A moment bootstrap for the Hubbard model on the two-leg ladder at n = 7/8

Spin-½ electrons move on an infinite one-dimensional lattice with sites A and B in each cell. Each cell's bonds, with the far end's cell offset in brackets, are of two types:
  α (legs): A–A(1), B–B(1)
  β (rungs): A–B
Each site has three bonds.

  H = −Σ_bonds t T_ij + Σ_sites U d_i,

with T_ij = Σ_σ (c†_iσ c_jσ + h.c.), n_i = n_i↑ + n_i↓ and d_i = n_i↑ n_i↓. Here t = 1 and U = 6. There are n = 7/8 electrons per site, or 7/4 per cell, and e is the ground-state energy per site. Which families of operators raise the lower bound on e most?

Bounds on e are rounded outwards (lower ones down, upper ones up). Gaps and percentages come from the rounded bounds.

For any operators O_a, the matrix ⟨O_a† O_b⟩ is positive semidefinite. The expectation values (moments) of a ground state averaged over the symmetries of H obey this. So the least energy of all symmetric moments that do, and that have the given density, is a lower bound, which a sum of squares certifies. Sites are named by position, so B1 is site B of cell 1. The equation of motion
  [c↑(A1), H] = −[c↑(A0) + c↑(B1) + c↑(A2)] + 6 n↓(A1) c↑(A1)
suggests which O to try.

Positive density matrices on single bonds, kept throughout, give e ≥ −1.7656. At that optimum the amplitudes g = ⟨c†_i↑ c_j↑⟩ around a site have Σg² = 3 × 0.398² ≈ 0.475, above Pauli's limit ⟨n↑⟩(1 − ⟨n↑⟩) = 0.438 × 0.562 ≈ 0.246. Operators are taken from windows: those of radius 0 to 3, counted in bonds, around the site A0 hold 1, 4, 8 and 12 sites. Taking as O every c_i and c†_i in the largest window gives −1.2977. That optimum has Σg² = 3 × 0.238² ≈ 0.170. The site is empty, spin up, spin down or doubly occupied with probabilities 0.147, 0.4155, 0.4155 and 0.022, for which Cauchy–Schwarz allows 0.4155(√0.147 + √0.022)² ≈ 0.117, so no state has these moments. Adding b_iσ = (2n_i,−σ − 1)c_iσ gives −0.9341. With windows of radius 0, 1, 2 and 3 this bound is −1.7656, −1.0541, −0.9496 and −0.9341.

Upper bounds come from trial states. Uncorrelated sites, filled at random so as to minimize just the on-site terms, have energy 0. A Hartree–Fock state in a quadrupled cell (local spins up to 0.42, a net spin of 0.06 per site, densities that differ by up to 0.46 on equivalent sites) gives e ≤ −0.5665. Matrix-product states of bond dimension 16, 40 and 100 give e ≤ −0.6680, −0.7020 and −0.7196. A gap is the distance from a lower bound to −0.7196, relative to the energy 0.7196 gained over the uncorrelated sites.

Each round now tries every remaining family and keeps the best. One-site operators fill the window of radius 3, and the others that of radius 2, which has 9 bonds. Here a pair i, j is a bond; l is two bonds from i; ñ_i = n_i − 1; S is the spin. Adjoints and all spin components are included. The 4-site ρ is the density matrix of the sites A0 B0 A1 B1. A ground state also has ⟨[H, O]⟩ = 0, which is tried for number-conserving O of low degree whose equation needs no new moments. Each entry is the rise of the rounded lower bound, in percent of the distance 0.2145 from −0.9341 to the upper bound, and 0 stands for anything under 0.05.
family | new moments at first | round 1 | round 2 | round 3 | round 4 | round 5 | round 6
{n_i, n_i², S_i, c†_i c_j} | 116 | 0.7 | 0 | 0 | 0 | 0 | 0
{c_i c_i, c_i c_j} | 44 | 0 | 0 | 0 | 0 | 0.1 | 0
ñ_i c_j | 81 | 6.2 | 3.0 | 1.2 | 1.1 | 1.4 | kept
S_i c_j | 106 | 36.6 | kept | kept | kept | kept | kept
c†_i c_j c_j | 81 | 3.1 | 1.0 | 0.6 | 1.4 | kept | kept
S_i S_j | 28 | 0.7 | 0 | 0 | 0 | 0 | 0
S_i b_j | 106 | 3.9 | 10.5 | kept | kept | kept | kept
ñ_i b_j | 81 | 1.1 | 0.1 | 0.5 | 0.6 | 0.6 | 0.6
c_i c_l | 34 | 0 | 0 | 0 | 0 | 0 | 0
4-site ρ | 275 | 16.1 | 3.4 | 2.5 | kept | kept | kept
⟨[H, O]⟩ = 0 | 0 | no equations | no equations | no equations | 0 | 0 | 1.2
Once S_i c_j is in, the gain from S_i b_j grows from 3.9% to 10.5%. Once ñ_i c_j is in, the gain from ⟨[H, O]⟩ = 0 grows from 0% to 1.2%. Most of what 4-site ρ offered in round 1 is also supplied by S_i c_j.

In the ladder each row adds to those above it. The last columns are some uncertified means at one optimum. Sums and limits use their unrounded values.
added | moments | largest matrix | seconds for this solve alone | lower bound | gap | d_i | T_ij on α | T_ij on β | S_i·S_j on α | S_i·S_j on β | Σg² | its Cauchy–Schwarz limit
bonds only | 18 | 4 | <0.1 | −1.7656 | 145% | 0.104 | 1.592 | 1.592 | −0.407 | −0.407 | 0.475 | 0.214
c_i | 28 | 12 | <0.1 | −1.2977 | 80% | 0.022 | 0.952 | 0.952 | −0.530 | −0.530 | 0.170 | 0.117
b_i | 48 | 24 | <0.1 | −0.9341 | 30% | 0.042 | 0.833 | 0.711 | −0.462 | −0.443 | 0.118 | 0.149
S_i c_j | 154 | 42 | 0.1 | −0.8557 | 19% | 0.047 | 0.823 | 0.625 | −0.254 | −0.180 | 0.109 | 0.155
S_i b_j | 326 | 60 | 0.3 | −0.8331 | 16% | 0.052 | 0.835 | 0.620 | −0.255 | −0.159 | 0.111 | 0.162
4-site ρ | 564 | 60 | 0.8 | −0.8278 | 15% | 0.053 | 0.852 | 0.588 | −0.259 | −0.136 | 0.112 | 0.164
c†_i c_j c_j | 699 | 78 | 0.8 | −0.8249 | 15% | 0.054 | 0.856 | 0.580 | −0.257 | −0.133 | 0.113 | 0.164
ñ_i c_j | 868 | 96 | 1 | −0.8219 | 14% | 0.054 | 0.854 | 0.578 | −0.257 | −0.131 | 0.112 | 0.164
⟨[H, O]⟩ = 0 | 868 | 96 | 1 | −0.8194 | 14% | 0.054 | 0.858 | 0.571 | −0.260 | −0.131 | 0.112 | 0.165
all the others at once | 1295 | 114 | 3 | −0.8184 | 14% | 0.054 | 0.859 | 0.568 | −0.259 | −0.129 | 0.112 | 0.165
A spin with three neighbours has Σ_j S_i·S_j ≥ −1.25. In the row 'b_i', a site holds a spin with probability 0.791, which allows −0.989, yet the sum is −1.367. The later rows respect this to 0.01.

From the bound −0.8194 after round 6, leaving out c_i costs 0.1189; b_i costs 0.1017; S_i c_j costs 0.0423; S_i b_j costs 0.0128; 4-site ρ costs 0.0065; c†_i c_j c_j costs 0.0061; ñ_i c_j costs 0.0054; ⟨[H, O]⟩ = 0 costs 0.0025.

The gap 0.0988 of the best bound splits among the terms of H by the difference of their uncertified means:
term | coefficient per site | mean in the bound | in the best trial state | part of the gap
d_i | 6 | 0.0541 | 0.0535 | −0.0036
T_ij on α bonds | −1 | 0.8589 | 0.7608 | 0.0981
T_ij on β bonds | −0.5 | 0.5684 | 0.5599 | 0.0043

Result: −0.8184 ≤ e ≤ −0.7196, a gap of 14%. The best mean-field energy found, −0.5665, is too high by 0.1531 to 0.2519.